Beyond T2 with three-electron density matrices: benzocyclobutadiene (C₈H₆), (8e, 8o)

The model geometry is planar C2v, with these bond lengths in Å: C1–C2 1.34; C1–C8, C2–C3 1.51; C3–C4, C7–C8 1.35; C3–C8 1.42; C4–C5, C6–C7 1.42; C5–C6 1.37; C1–H1, C2–H2 1.07; C4–H3, C7–H6 1.08; C5–H4, C6–H5 1.08. Angles: C4–C3–C2 149°, H2–C2–C3 133°, H3–C4–C3 124°, H4–C5–C4 118°. H is the Coulomb Hamiltonian of 8 electrons in the 8 natural orbitals of a ¹A₁ CASSCF/6-31G solution, with 23 inner orbitals (11 a₁, 1 a₂, 2 b₁, 9 b₂) kept full. This finite model is defined by its integrals in double precision, and its lower bounds say nothing about the continuum.

Orbitals (C2v labels; main atomic weights):
1 (a₁): σ(C–C, C–H); C5/C6 2s 40%, C5/C6 2p 38%
2 (b₂): σ(C5–H4, C6–H5); H4/H5 1s 47%, C5/C6 2p 38%
3 (a₁): σ(C–C, C–H); C5/C6 2p 76%, H4/H5 1s 21%
4 (b₁): π(C5–C6); C5/C6 2p 91%
5 (a₂): π*(C5–C6); C5/C6 2p 89%
6 (b₂): σ*(C5–C6); C5/C6 2s 54%, C5/C6 2p 25%
7 (a₁): σ*(C5–H4, C6–H5); H4/H5 1s 56%, C5/C6 2p 24%
8 (b₂): σ*(C–C, C–H); C5/C6 2p 63%, H4/H5 1s 34%

The determinant Φ with occupations |22220000⟩ lies at −306.2140 hartree. E is H's lowest singlet eigenvalue, in millihartree (mEh) from there, and −E will be called the correlation energy. How much of the gap that the two-electron conditions leave do the four three-electron conditions close, and which of them matter?

Energy bounds are rounded outwards (lower ones down, upper ones up). The gaps and percentages that follow come from the printed numbers, except the last sentence's shares, which are rounded to add up to 100%.

⟨H⟩ is linear in the one- and two-electron density matrices (the moments), so its minimum under conditions that every state obeys is a lower bound, here certified in interval arithmetic. The minimizing moments are called the optimum. With annihilators a, occupations n = a†a and their total N, ⟨B†B⟩ ≥ 0 for any linear combination B of monomials aa (D), a†a† (Q) or a†a (G). For aaa (T1) or a†aa (T2), the three-electron terms cancel in ⟨B†B + BB†⟩ ≥ 0. The moments are spin-invariant, and obey the sum rules ⟨X(N − 8)⟩ = ⟨XS_z⟩ = 0 for X = 1 or a†a.

Full CI (480 ¹A₁ functions) gives a state Ψ with the leading weights |22220000⟩ 0.943, |22202000⟩ 0.021, |12211100⟩ 0.0046, |22111001⟩ 0.0042, |21120011⟩ 0.0037, |11220110⟩ 0.0026. Ψ proves E ≤ −90.8682 and is numerically exact, so a lower bound's gap to that is its own slack. With two-electron moments alone:
conditions | E ≥ | gap | gap over −E | seconds
DQG | −100.07 | 9.2018 | 10% | 0.3
DQG+T1 | −93.04 | 2.1718 | 2.4% | 0.6
DQG+T1+T2 | −91.116 | 0.2478 | 0.27% | 3.3

T1 and T2 each ask only that a sum of two squares be positive. With three-electron moments as further unknowns, each square can be held positive alone: ⟨B†B⟩ ≥ 0 for B of type aaa (D3) and a†a†a† (Q3), which add up to T1, and a†aa (E3) and a†a†a (F3), which add up to T2. The sum rules, now also with X = a†a†aa, tie the 56 electron triples to the 28 pairs. The unknowns grow from 334 to 4,418, and the new conditions are matrices of these sizes, by spatial symmetry.
operators | a₁ | a₂ | b₁ | b₂
D3, Q3, spin 1/2 | 47 | 37 | 37 | 47
D3, Q3, spin 3/2 | 13 | 15 | 15 | 13
E3, F3, spin 1/2 | 144 | 112 | 112 | 144
E3, F3, spin 3/2 | 60 | 52 | 52 | 60

Each line below adds some of them to DQG+T1+T2. An eigenvalue is the least value of a condition's mean square over B with coefficients of norm 1, and the last column has those below −10⁻⁵ of the conditions left out, at the optimum found. That optimum is uncertified. Its three-electron moments do not enter ⟨H⟩ and need not be unique, so one violated inequality can sometimes be mended at no cost, even where the whole condition cannot.
added | E ≥ | gap over −E | share of the DQG+T1+T2 gap closed | seconds | eigenvalues
D3 and Q3 | −91.116 | 0.27% | 0% | 84 | E3 −0.0023, F3 −0.0025
E3 | −90.9372 | 0.076% | 72% | 91 | D3 −0.00001, Q3 −0.00033, F3 −0.00063
F3 | −90.9429 | 0.082% | 70% | 103 | D3 −0.00039, Q3 −0.00001, E3 −0.00068
E3 and F3 | −90.8881 | 0.022% | 92% | 115 | –
all four | −90.8876 | 0.021% | 92% | 109 | –

With D3 and Q3, the optimum violates F3, for example on orbitals 2 [σ(C5–H4, C6–H5)] and 4 [π(C5–C6)]. For B = a†₂↑a†₄↑a₄↓, B†B = (1−n₂↑)(1−n₄↑)n₄↓ = n₄↓ − n₂↑n₄↓ − n₄↑n₄↓ + n₂↑n₄↑n₄↓ has the mean 0.00006 in Ψ, but −0.00008 in that optimum. T2 lets this pass, because the optimum's ⟨BB†⟩ is about 0.0057, which makes up for it. Imposing this inequality alone gains next to nothing.

With E3, the optimum violates F3, for example on orbitals 1 [σ(C–C, C–H)], 2 [σ(C5–H4, C6–H5)], 3 [σ(C–C, C–H)] and 4 [π(C5–C6)]. Take B₁ = a†₂↑a†₄↑a₃↓, B₂ = a†₂↑a†₄↑a₁↓ and B₃ = a†₁↑a†₂↑a₄↓.
rounded mean of | Ψ | optimum
B₁†B₁ = (1−n₂↑)n₃↓(1−n₄↑) = n₃↓ − n₂↑n₃↓ − n₃↓n₄↑ + n₂↑n₃↓n₄↑ | 0.00020 | 0.00019
B₂†B₂ = n₁↓(1−n₂↑)(1−n₄↑) | 0.00022 | 0.00010
B₃†B₃ = (1−n₁↑)(1−n₂↑)n₄↓ | 0.00007 | 0.00007
B₁†B₂ = (1−n₂↑)(1−n₄↑)a†₃↓a₁↓ | −0.00004 | −0.00012
B₁†B₃ = (1−n₂↑)a†₁↑a†₃↓a₄↓a₄↑ | 0.00000 | 0.00014
B₂†B₃ = (1−n₂↑)a†₁↑a†₁↓a₄↓a₄↑ | 0.00003 | 0.00012
For B = B₁ + B₂ − B₃, the last column gives ⟨B†B⟩ = 0.00019 + 0.00010 + 0.00007 − 2×0.00012 − 2×0.00014 − 2×0.00012 = −0.00040, against 0.00035 in Ψ. T2 lets this pass, because the optimum's ⟨BB†⟩ is about 0.031, which makes up for it. Imposing this 3×3 block alone gains next to nothing.

With F3, the optimum violates E3, for example on orbitals 5 [π*(C5–C6)], 6 [σ*(C5–C6)], 7 [σ*(C5–H4, C6–H5)] and 8 [σ*(C–C, C–H)]. Take B₁ = a†₆↓a₇↑a₅↑ and B₂ = a†₅↓a₈↑a₇↑.
rounded mean of | Ψ | optimum
B₁†B₁ = n₅↑(1−n₆↓)n₇↑ = n₅↑n₇↑ − n₅↑n₆↓n₇↑ | 0.000220 | 0.000173
B₂†B₂ = (1−n₅↓)n₇↑n₈↑ | 0.000082 | 0.000028
B₁†B₂ = −n₇↑a†₅↑a†₅↓a₈↑a₆↓ | −0.000004 | 0.000137
In the last column the cross term's size exceeds the Cauchy–Schwarz limit √(0.000173×0.000028) = 0.000070. For B = B₁ − B₂, ⟨B†B⟩ = 0.000173 + 0.000028 − 2×0.000137 = −0.000073, against 0.000310 in Ψ. T2 lets this pass, because the optimum's ⟨BB†⟩ is about 0.032, which makes up for it. Imposing this 2×2 block alone gains next to nothing.

The optima can be compared with Ψ. In this selection, n with no arrow counts both spins, and S is an orbital's spin.
rounded mean of | Ψ | all four | DQG+T1+T2 | DQG
n₁ | 1.984 | 1.984 | 1.984 | 1.980
n₂ | 1.980 | 1.980 | 1.980 | 1.976
n₃ | 1.978 | 1.978 | 1.977 | 1.977
n₄ | 1.943 | 1.943 | 1.942 | 1.934
n₅ | 0.058 | 0.058 | 0.058 | 0.067
n₆ | 0.021 | 0.021 | 0.021 | 0.022
n₇ | 0.020 | 0.020 | 0.020 | 0.024
n₈ | 0.017 | 0.017 | 0.018 | 0.020
a†₅↑a†₅↓a₄↓a₄↑ | −0.145 | −0.145 | −0.145 | −0.151
a†₇↑a†₇↓a₂↓a₂↑ | −0.047 | −0.047 | −0.047 | −0.050
a†₈↑a†₈↓a₃↓a₃↑ | −0.040 | −0.040 | −0.040 | −0.049
S₄·S₅ | −0.006 | −0.006 | −0.006 | −0.005

So −90.8876 ≤ E ≤ −90.8682. The three-electron conditions divide the gap by about 0.2478/0.0194 = 13, for 33 times the run time. What is left is the sum of the certificate's squares in Ψ. In the one found, before rounding, F3 holds 49%, E3 holds 47% and the others 4%.